The S1–C6 spin correlation in 3,4-dimethylenethiophene from density matrices under an energy cap

3,4-Dimethylenethiophene, C₆H₆S, is the planar ring S–CH–C(CH₂)–C(CH₂)–CH, numbered 1 to 5 in that order, with C6 on C3 and C7 on C4. The ring atoms lie on a circle in the yz plane, with z pointing from its centre to S1 and numbers increasing from +z towards +y, and outside bonds are radial (120° angles within substituents). Its bonds, and their symmetric copies, are S1–C2 = 1.67, C2–C3 = 1.45, C3–C4 = 1.51, C3–C6 = 1.36 and C–H = 1.09 Å. Ĥ is the Coulomb Hamiltonian of 8 π electrons (50 more are frozen) in 7 orbitals: π₁² π₂² π₃² π₄² of Hartree–Fock (RHF) in cc-pVDZ, and the 3 virtual π combinations closest to the STO-3G space. Its rounded integrals define a finite-basis problem, not the continuum one. Energies are in mEh, with totals counted from E(RHF) = −628.102 Eh. The Fock levels are π₁ −535 (33% on S1), π₂ −398 (34% on S1), π₃ −378 (19% each on C2 and C5), π₄ −224 (26% each on C2 and C5), π₅ 105 (26% on S1), π₆ 278 (17% each on C3 and C4) and π₇ 411 (32% each on C3 and C4). Percentages are uncertified weights of orbitals on atoms and, below, of vectors in excitations i → a of the RHF determinant (only the largest are listed).

ψ is the lowest of 254 ¹A₁ states (in C₂v), and A is the S1–C6 spin correlation, the scalar product of the π spins on the two atoms, averaged over its C₂v images. Operators are projected on these states. Atomic orbitals are the valence STO-3G functions, projected on the active orbitals and Löwdin-orthogonalized. Enclose ⟨A⟩ in ψ by semidefinite programs over the 353 elements of the one- and two-electron density matrices, given the electron number N, the spin S and an upper bound U on the energy. Bounds are rounded outwards. Widths are taken from the printed bounds; other table entries, intermediate steps and diagnostics use unrounded values.

On the ¹A₁ states, verified factorizations give A₋ = −0.5 ≤ A ≤ A₊ = 0.25. Every state has ⟨O†O⟩ ≥ 0 for O ~ aa (D), a†a† (Q) and a†a (G), and ⟨O†O + OO†⟩ ≥ 0 for aaa (T1) and a†aa (T2). For O ~ a†a that keep its spin and spatial symmetry, the eigenstate ψ also obeys 9 Brillouin equations ⟨[Ĥ, O]⟩ = 0 (B) and, being the lowest, stability, ⟨[O†, [Ĥ, O]]⟩ ≥ 0 (St). So ⟨A⟩ lies between the extremes of A over all density matrices that pass these tests and have ⟨Ĥ⟩ ≤ U; no gap is needed. With U = −87.65, from full CI, verified dual solutions give these intervals, whose widths are in units of 0.00379, the distance from RHF's −0.01871 to the uncertified true −0.02250:
conditions | largest block | seconds | energy ≥ | ⟨A⟩ | width
D and occupations ≤ 2 | 16 | 0.25 | −1993 | [−1.876, 1.126] | 790
DQ | 16 | 0.35 | −225 | [−0.701, 0.345] | 280
DQG | 25 | 0.80 | −99 | [−0.093, 0.033] | 33
DQG + B | 25 | 0.80 | −99 | [−0.089, 0.031] | 32
DQG + T1 + T2 | 172 | 26 | −88.00 | [−0.032, −0.013] | 5.0
DQG + T1 + T2 + B | 172 | 27 | −88.00 | [−0.032, −0.014] | 4.7

B removes 4.8% of the DQG width. It cannot raise the energy bound, since the relaxed set is closed under orbital rotations. T1 and T2 take the distance from that bound to U from 11.35 to 0.35, for which a square-root law predicts a width of 0.126×√(0.35/11.35) ≈ 0.022; it is 0.019. Keeping occupations between 0 and 2, DQG + B gives [−0.099, 0.036] without D, [−0.162, 0.066] without Q and [−0.692, 0.337] without G.

On states of this N and S, with the squares O†O sorted by O's spin, the DQG certificates read, with rounded multipliers, A + 0.093 ⪰ 0.00359(U − Ĥ) + squares, whose mean in ψ includes 32% from singlet G, 29% from triplet G and 25% from singlet Q; and 0.033 − A ⪰ 0.00223(U − Ĥ) + squares, whose mean in ψ includes 40% from singlet G, 35% from triplet G and 17% from singlet Q. DQG's extreme one-electron density matrices (uncertified) differ most in:
element | at the minimum | in ψ | at the maximum
π₁–π₅ | −0.057 | 0.037 | 0.070
π₂–π₆ | 0.061 | 0.002 | −0.061
π₁–π₆ | 0.061 | 0.021 | −0.011
π₂–π₅ | 0.015 | 0.041 | 0.050
The minimum has |⟨[Ĥ, O]⟩| = 43 for the rotation of π₁ into π₅, and a violated doublet T2 condition, led by a†(π₅) a(π₆) a(π₄). The maximum has |⟨[Ĥ, O]⟩| = 37 for the rotation of π₂ into π₆, and a violated doublet T2 condition, led by a†(π₆) a(π₆) a(π₄).

Looser caps give these intervals, beside the extremes over genuine states under the same cap:
cap U | all ¹A₁ states (uncertified) | DQG | DQG + B | DQG + B + St
none | – | [−0.613, A₊] | [−0.613, A₊] | [−0.613, A₊]
0 (RHF) | [−0.218, 0.089] | [−0.270, 0.124] | [−0.250, 0.118] | [−0.250, 0.118]
−80.8 (CISD) | [−0.066, 0.013] | [−0.115, 0.047] | [−0.110, 0.044] | [−0.110, 0.044]
−87.65 (full CI) | [−0.0239, −0.0211] | [−0.093, 0.033] | [−0.089, 0.031] | [−0.089, 0.031]

Every interval contains the RHF value, −0.0187, so the direction of the correlation shift is not decided. ⟨A⟩ is negative, as DQG + T1 + T2 is the first to prove.